Anticommuting sets for a compass model in a field on a star with three arms

Each site has a spin ½ with Pauli matrices X, Y, Z, and a string is a product of these. Enclose the lowest eigenvalue E₀ of
  (a) H = −X₁X₂ − Z₁Z₃ − Y₁Y₄ − Z₁ − Z₂ − Z₃ − Z₄
  (b) H = −X₁X₂ − Y₁Y₃ − Z₁Z₄ − 2X₁ − 2X₂ − 2X₃ − 2X₄ − 2Z₁ − Z₂ − Z₃ − Z₄
  (c) H = −3Y₁Y₂ − 3X₁X₃ − 3Z₁Z₄ − 2Y₁ − 2Y₂ − 2Y₃ − 2Y₄

Bounds are rounded outwards (lower ones down, upper ones up). Percentages come from the rounded numbers as printed.

(a) Giving each term its own lowest eigenvalue, E₀ ≥ −7. These terms anticommute:
  X₁X₂ with Z₁Z₃, Y₁Y₄, Z₁, Z₂
  Z₁Z₃ with Y₁Y₄
  Y₁Y₄ with Z₁, Z₄
A sum Σ aP of mutually anticommuting strings squares to Σ a², so it is at least −√(Σ a²). Splitting the terms into such groups,
  −X₁X₂ − Z₁Z₃ − Y₁Y₄ ≥ −√(1 + 1 + 1) = −√3
  −Z₁ − Z₂ − Z₃ − Z₄ ≥ −4 (term by term)
and E₀ ≥ −4 − √3 ≥ −5.7321.

Putting a = ⟨P⟩ gives Σ⟨P⟩² ≤ 1 on any such set. These inequalities can be added with weights, even where the sets overlap. The weighted sets
  1 × {X₁X₂, Z₂}
  1 × {Z₃}
  1 × {X₁X₂, Z₁Z₃, Y₁Y₄}
  1 × {X₁X₂, Y₁Y₄, Z₁}
  1 × {Y₁Y₄, Z₄}
add up to 3⟨X₁X₂⟩² + ⟨Z₁Z₃⟩² + 3⟨Y₁Y₄⟩² + ⟨Z₁⟩² + ⟨Z₂⟩² + ⟨Z₃⟩² + ⟨Z₄⟩² ≤ 5. By Cauchy–Schwarz, with each squared coupling divided by its coefficient in that sum,
  ⟨H⟩² ≤ 5·(1/3 + 1 + 1/3 + 1 + 1 + 1 + 1) = 85/3,
so E₀ ≥ −5.3230.

For an upper bound, take these blocks side by side (unnormalized, with Z = 1 on ↑):
  6|↑↑↑⟩ − |↓↑↓⟩ + |↓↓↑⟩ on sites 1, 2 and 4, with ⟨Z₁⟩ = 17/19, ⟨Z₂⟩ = ⟨Z₄⟩ = 18/19, ⟨X₁X₂⟩ = ⟨Y₁Y₄⟩ = 6/19
  |↑⟩ on site 3, with ⟨Z₃⟩ = 1
A term's mean is the product of its parts' means in the blocks. This gives ⟨H⟩ = −6/19 − 17/19 − 6/19 − 17/19 − 18/19 − 1 − 18/19 = −101/19 ≤ −5.3157.

Hence −5.3230 ≤ E₀ ≤ −5.3157, a gap of 0.14% of the trial energy's depth below the spectrum's mean (at 0). Numerically (uncertified) E₀ ≈ −5.31662, so the lower bound has 87% of the slack. In the numerical ground state the sets have Σ⟨P⟩² ≈ 1.00, 1.00, 1.00, 1.00, 1.00. Equality in the bound would need, among other things, ⟨Z₁Z₃⟩ ≈ 0.94 and ⟨Z₁⟩ ≈ 0.94, where that state has 0.90 and 0.90.

(b) Term by term, E₀ ≥ −16. These terms anticommute:
  X₁X₂ with Y₁Y₃, Z₁Z₄, Z₁, Z₂
  Y₁Y₃ with Z₁Z₄, X₁, X₃, Z₁, Z₃
  Z₁Z₄ with X₁, X₄
  X₁ with Z₁
  X₂ with Z₂
  X₃ with Z₃
  X₄ with Z₄
Grouping the terms,
  −2X₁ − 2Z₁ − Y₁Y₃ ≥ −√(4 + 4 + 1) = −3
  −2X₂ − Z₂ ≥ −√(4 + 1) = −√5
  −X₁X₂ − Z₁Z₄ ≥ −√(1 + 1) = −√2
  −2X₃ − Z₃ ≥ −√(4 + 1) = −√5
  −2X₄ − Z₄ ≥ −√(4 + 1) = −√5
and E₀ ≥ −3 − √2 − 3√5 ≥ −11.1225.

The weighted sets
  7 × {X₂, Z₂}
  4 × {X₁X₂, Y₁Y₃, Z₁}
  6 × {Y₁Y₃, X₁, Z₁}
  7 × {Y₁Y₃, X₃, Z₃}
  5 × {X₄, Z₄}
  2 × {Y₁Y₃, Z₁Z₄, X₁}
  3 × {Z₁Z₄, X₄}
add up to 4⟨X₁X₂⟩² + 19⟨Y₁Y₃⟩² + 5⟨Z₁Z₄⟩² + 8⟨X₁⟩² + 7⟨X₂⟩² + 7⟨X₃⟩² + 8⟨X₄⟩² + 10⟨Z₁⟩² + 7⟨Z₂⟩² + 7⟨Z₃⟩² + 5⟨Z₄⟩² ≤ 34. By Cauchy–Schwarz,
  ⟨H⟩² ≤ 34·(1/4 + 1/19 + 1/5 + 4/8 + 4/7 + 4/7 + 4/8 + 4/10 + 1/7 + 1/7 + 1/5) = 159681/1330,
so E₀ ≥ −10.9573.

For an upper bound, take these blocks side by side:
  4|↑↑⟩ + 3|↑↓⟩ + 2|↓↑⟩ + |↓↓⟩ on sites 1 and 3, with ⟨X₁⟩ = 11/15, ⟨Z₁⟩ = 2/3, ⟨X₃⟩ = 14/15, ⟨Z₃⟩ = 1/3, ⟨Y₁Y₃⟩ = 2/15
  3|↑⟩ + 2|↓⟩ on site 2, with ⟨X₂⟩ = 12/13, ⟨Z₂⟩ = 5/13
  2|↑⟩ + |↓⟩ on site 4, with ⟨X₄⟩ = 4/5, ⟨Z₄⟩ = 3/5
This gives ⟨H⟩ = −(11/15)·(12/13) − 2/15 − (2/3)·(3/5) − 2·(11/15) − 2·(12/13) − 2·(14/15) − 2·(4/5) − 2·(2/3) − 5/13 − 1/3 − 3/5 = −415/39 ≤ −10.6410.

Hence −10.9573 ≤ E₀ ≤ −10.6410, a gap of 3.0% of the trial energy's depth below the spectrum's mean (at 0). Numerically E₀ ≈ −10.7000, so the lower bound has 81% of the slack. In the ground state the sets have Σ⟨P⟩² ≈ 1.00, 0.94, 0.99, 1.00, 0.99, 0.79, 0.82. Equality in the bound would need, among other things, ⟨Z₁Z₄⟩ ≈ 0.62, ⟨Z₂⟩ ≈ 0.44 and ⟨X₁⟩ ≈ 0.78, where that state has 0.46, 0.35 and 0.74.

(c) Term by term, E₀ ≥ −17. These terms anticommute:
  Y₁Y₂ with X₁X₃, Z₁Z₄
  X₁X₃ with Z₁Z₄, Y₁, Y₃
  Z₁Z₄ with Y₁, Y₄
Grouping the terms,
  −3Y₁Y₂ − 3X₁X₃ − 3Z₁Z₄ ≥ −√(9 + 9 + 9) = −3√3
  −2Y₁ − 2Y₂ − 2Y₃ − 2Y₄ ≥ −8 (term by term)
and E₀ ≥ −8 − 3√3 ≥ −13.1962.

The weighted sets
  3 × {Y₂}
  3 × {X₁X₃, Y₃}
  5 × {Y₁Y₂, X₁X₃, Z₁Z₄}
  3 × {X₁X₃, Z₁Z₄, Y₁}
  3 × {Z₁Z₄, Y₄}
add up to 5⟨Y₁Y₂⟩² + 11⟨X₁X₃⟩² + 11⟨Z₁Z₄⟩² + 3⟨Y₁⟩² + 3⟨Y₂⟩² + 3⟨Y₃⟩² + 3⟨Y₄⟩² ≤ 17. By Cauchy–Schwarz,
  ⟨H⟩² ≤ 17·(9/5 + 9/11 + 9/11 + 4/3 + 4/3 + 4/3 + 4/3) = 24599/165,
so E₀ ≥ −12.2101.

For an upper bound, start from the state with Y₁ = Y₂ = Y₃ = Y₄ = 1. With c = cos θ and s = sin θ, U = exp(iθG/2) has U†PU = cP + i·sPG if P anticommutes with G. Apply U in turn for
  G = Z₁X₄, c₁ = 12/13, s₁ = −5/13
  G = X₁Z₃, c₂ = 12/13, s₂ = 5/13
Only products of the fixed strings have nonzero means in the starting state, so ⟨Y₁Y₂⟩ = ⟨Y₁⟩ = c₁c₂ = 144/169, ⟨X₁X₃⟩ = s₂ = 5/13, ⟨Z₁Z₄⟩ = −s₁c₂ = 60/169, ⟨Y₂⟩ = 1, ⟨Y₃⟩ = c₂ = 12/13, ⟨Y₄⟩ = c₁ = 12/13. This gives ⟨H⟩ = −3·(144/169) − 3·(5/13) − 3·(60/169) − 2·(144/169) − 2 − 2·(12/13) − 2·(12/13) = −2057/169 ≤ −12.1715.

Hence −12.2101 ≤ E₀ ≤ −12.1715, a gap of 0.32% of the trial energy's depth below the spectrum's mean (at 0). Numerically E₀ ≈ −12.1854, so the lower bound has 64% of the slack. In the ground state the sets have Σ⟨P⟩² ≈ 1.00, 0.99, 1.00, 1.00, 0.99. Equality in the bound would need, among other things, ⟨Y₁⟩ ≈ 0.93, where that state has 0.86.